The spin population of C6 in the tetracyanoquinodimethane radical anion from energy bounds alone

The tetracyanoquinodimethane radical anion, C₁₂H₄N₄⁻, has the SMILES N#CC(C#N)=C1C=CC(=C(C#N)C#N)C=C1 when neutral, whose order numbers its heavy atoms. It is held planar, with these (y, z) in Å and their images under y → −y and z → −z: N1 (−2.21, 4.21), C2 (−1.21, 3.61), C3 (0, 2.87), C6 (0, 1.44), C7 (1.21, 0.69). Hydrogens lie on the outer bisectors, with C–H = 1.09 Å. Ĥ is the Coulomb Hamiltonian of 17 π electrons (88 more are frozen) in 11 orbitals: π₁² π₂² π₃² π₄² π₅² π₆² π₇² π₈² π₉¹ of Hartree–Fock (ROHF) in 6-31G, and the lowest 2 of the 7 virtual π combinations closest to the STO-3G space. Its rounded integrals define a finite-basis problem, not the continuum one. Energies are in mEh, with totals counted from E(ROHF) = −674.265 Eh. The spin-averaged Fock levels are π₁ −471 (11% each on C10 and C3), π₂ −452 (13% each on C10 and C3), π₃ −399, π₄ −376, π₅ −376, π₆ −297 (18% each on C6 and C9), π₇ −270, π₈ −193 (24% each on C10 and C3), π₉ −31 (18% each on C10 and C3), π₁₀ 305 (27% each on C6 and C9) and π₁₁ 321. Percentages are uncertified weights of orbitals on atoms and, below, of vectors in excitations i → a of the ROHF determinant (only the largest are listed).

ψ is the lowest of 1361 ²B₂g states (in D₂h), and A is the spin population of C6, n↑ − n↓ on that atom for the largest S_z, averaged over its D₂h images. Operators are projected on these states. Atomic orbitals are the valence STO-3G functions, projected on all valence π orbitals, inactive ones included, and Löwdin-orthogonalized. Enclose ⟨A⟩ in ψ from the concavity of the lowest energy of Ĥ + λA, using a sharp floor under the second level and these trial states, found anew at each λ in fixed orbitals: configuration interaction truncated by excitation rank. Bounds are rounded outwards. Widths are taken from the printed bounds; other table entries, intermediate steps and diagnostics use unrounded values.

As exceptions, the worked example's bounds on ⟨A⟩, its δ, each λ* and ratios quoted in the text come from the printed numbers. The Ritz bound U is rounded up, and Temple's L down.

The ROHF value is 0.106. A's spectrum lies between A₋ = −0.79 and A₊ = 0.79. With ψ as a trial state, the lowest ²B₂g level of Ĥ + λ(A − 0.11) obeys E₀(λ) ≤ E₀(0) + λ(⟨A⟩ − 0.11). So ⟨A⟩ is enclosed by a Ritz bound U ≥ E₀(0) and Temple's L = E − σ²/(β − E) ≤ E₀(±λ), where E and σ are a trial state's mean energy and spread. β is the second level (at λ = 0, 85% π₆ → π₉) rounded down, and is proved by an untimed Cholesky factorization after lifting the lowest state. λ is in mEh.

CISDT (532 functions) has U = −37.73. At λ = 200, L = −48.573 − 28.847²/(160 + 48.573) ≈ −52.57, so ⟨A⟩ ≥ 0.11 + (−52.57 + 37.73)/200 ≈ 0.03. At λ = −100, L = −38.646 − 26.580²/(118 + 38.646) ≈ −43.16, so ⟨A⟩ ≤ 0.11 + (−37.73 + 43.16)/100 ≈ 0.17.
λ | E | σ | β | L | ⟨A⟩
−500 | −95.13 | 32.1 | 89 | −100.72 | ≤ 0.24
−200 | −44.99 | 26.7 | 108 | −49.65 | ≤ 0.17
−100 | −38.65 | 26.6 | 118 | −43.16 | ≤ 0.17
−50 | −37.55 | 26.8 | 125 | −41.97 | ≤ 0.20
−20 | −37.51 | 27.0 | 128 | −41.92 | ≤ 0.32
0 | −37.73 | 27.1 | 131 | −42.09 | –
50 | −39.05 | 27.5 | 138 | −43.33 | ≥ −0.01
100 | −41.39 | 27.9 | 146 | −45.55 | ≥ 0.03
200 | −48.57 | 28.8 | 160 | −52.57 | ≥ 0.03
500 | −83.47 | 31.8 | 182 | −87.30 | ≥ 0.01
1000 | −163.57 | 38.3 | 77 | −169.66 | ≥ −0.03

Summed over excited states, the uncertified curvature −E₀″(0) is χ = 2×0.170²/170 (85% π₆ → π₉) + 2×0.0502²/339 (60% π₂ → π₉) + 2×0.104²/468 (40% π₃ → π₁₀) + 2×0.0525²/486 (28% π₃ → π₁₀) + … ≈ 0.000459. If the uncertainty δ = U − L(0) = 4.36 and χ stayed constant, ±λ would give a width of 2δ/λ + χλ, which is least, 0.13, at λ* = √(8.72/0.000459) ≈ 140. Of the actual 0.14, rounding aside, about 49% comes from curvature, 45% from the errors of L and the rest from the error of U.

For each trial space, trying round λ in a range set by λ*, the excitation gap and A's spread, and with the width in units of 0.0121, the distance from ROHF's 0.1064 to the uncertified true 0.0943:
trial | dimension | ms each | δ | λ* | best λ tried | lower | upper | width
ROHF | 1 | <0.1 | 230 | 1000 | ±500 | −0.4 | A₊ | 98
CIS | 11 | 0.2 | 200 | 930 | ±1000 | −0.20 | 0.55 | 62
CISD | 122 | 0.7 | 11 | 220 | ±200 | −0.01 | 0.24 | 21
CISDT | 532 | 13 | 4.4 | 140 | 200, −100 | 0.03 | 0.17 | 12
CISDTQ | 1109 | 120 | 0.071 | 18 | ±20 | 0.086 | 0.103 | 1.4

From CISDT to CISDTQ, δ shrinks 62-fold and the width 8.2-fold. The ROHF value, 0.1064, is first excluded by CISDTQ, and that proves that correlation in this space lowers ⟨A⟩ by 0.003 to 0.021. ⟨A⟩ is positive, as CISDT is the first to prove. Of the uncertified shift, −0.0121, changes of spin occupation (chiefly π₆ +0.007, π₈ +0.005, π₉ −0.030, π₁₀ +0.006 and π₁₁ +0.011) supply −0.0001. The other −0.0120 is off-diagonal, A_pq times the spin density matrix, with its largest terms from π₆–π₉ (2×0.138×(−0.0332) ≈ −0.0092), π₈–π₁₀ (2×0.0668×(−0.0612) ≈ −0.0082) and π₃–π₁₀ (2×0.131×0.0228 ≈ 0.0060).